Casimir bounds for Mn₁₅ as a centred cube with capped faces and no cube edges

All 15 sites are Mn²⁺ (s = 5/2). H = Σ J Sᵢ·Sⱼ over 32 bonds (model values, cm⁻¹):
J = 6 on 1–15, 2–15, 3–15, 4–15, 5–15, 6–15, 7–15, 8–15
J = 4 on 1–9, 1–11, 1–13, 2–10, 2–11, 2–13, 3–9, 3–12, 3–13, 4–10, 4–12, 4–13, 5–9, 5–11, 5–14, 6–10, 6–11, 6–14, 7–9, 7–12, 7–14, 8–10, 8–12, 8–14
Bound E₀, the lowest of its 4.7×10¹¹ energies, by splitting H into solvable pieces.

Bounds are rounded outwards (lower ones down, upper ones up). Gaps, the slack and its shares come from the printed numbers.

If H is a sum of pieces, E₀ is at least the sum of their lowest eigenvalues. S(A) sums the spins on the sites A, so S(A)² = Σ s(s+1) + 2Σ Sᵢ·Sⱼ. Two such spins of sizes a and b, coupled to c (written a ⊗ b → c), have S(A)·S(B) = [c(c+1) − a(a+1) − b(b+1)]/2. Images are under the 48 symmetries generated by (3 5)(4 6)(11 13)(12 14), (2 3)(6 7)(9 11)(10 12) and (1 2)(3 4)(5 6)(7 8)(9 10).

Minimizing each bond, E₀ ≥ −24×4×(5/2)×(5/2 + 1) − 8×6×(5/2)×(5/2 + 1) = −1260. That would need S₁₅·S(1…8) = −8×8.75 = −70, below its minimum −52.5.

A star is a site with some of its neighbours. A linear program shares the couplings among stars:
  6 S₁₅·S(1…8) ≥ −6×(5/2)×(20 + 1) = −315
  4 S₉·S(1,3,5,7) ≥ −4×(5/2)×(10 + 1) = −110 [6 images]
So E₀ ≥ −315 − 6×110 = −975. Bicliques such as S(9,15)·S(1,3,5,7) gain nothing.

Any state's mean energy bounds E₀ from above. A collinear state with 9…15 down satisfies every bond and gives −8×37.5 − 24×25 = −900. In a coupled state Sᵢ acts as gᵢS(A) (projection theorem), with g = 1 at first. Joining A to B adds the energy K times the product S(A)·S(B), where K = Σ J gᵢgⱼ over the bonds between them:
  Align S(1…8) to 20: g = 1/8.
  Align S(9…15) to 35/2: g = 1/7.
  S(1…8) with S(9…15), 20 ⊗ 35/2 → 5/2: product (8.75 − 420 − 323.75)/2 = −367.5, K = 24×4×(1/8)×(1/7) + 8×6×(1/8)×(1/7) = 18/7, energy −945.
So E₀ ≤ −945, with S = 5/2.

method | certified E₀ | relative gap to −960.37
32 bonds | ≥ −1260.00 | 31%
+ 401 stars | ≥ −975.00 | 1.5%
+ 90 bicliques | ≥ −975.00 | 1.5%
+ mixtures of S(A)², S(B)², S(A)·S(B) on pairs, ≤ 6 connected sites, stars or bicliques (0.2 s) | ≥ −975.00 | 1.5%
SDP, ⟨O†O⟩ ≥ 0 for O linear in the spins (9 moments, <0.1 s) | ≥ −1260.01 | 31%
SDP, O quadratic (201 moments, 0.4 s) | ≥ −960.97 | 0.062%
collinear | ≤ −900.00 | 6.3%
coupled | ≤ −945.00 | 1.6%
matrix-product state (80 multiplets kept, S = 5/2, 12 s) | ≤ −960.37 | 0

Uncertified ⟨Sᵢ·Sⱼ⟩, averaged over images, in the matrix-product state (coupled state in brackets): −6.75 (−6.56) on 1–9, −6.50 (−6.56) on 1–15. The last split's slack, −960.37 + 975 = 14.63, divides among its pieces by how far their means in that state (from unrounded correlations) exceed their minima:
piece | mean | minimum | share with images
4 S₉·S(1,3,5,7) | −108.05 | −110 | 80%
6 S₁₅·S(1…8) | −312.05 | −315 | 20%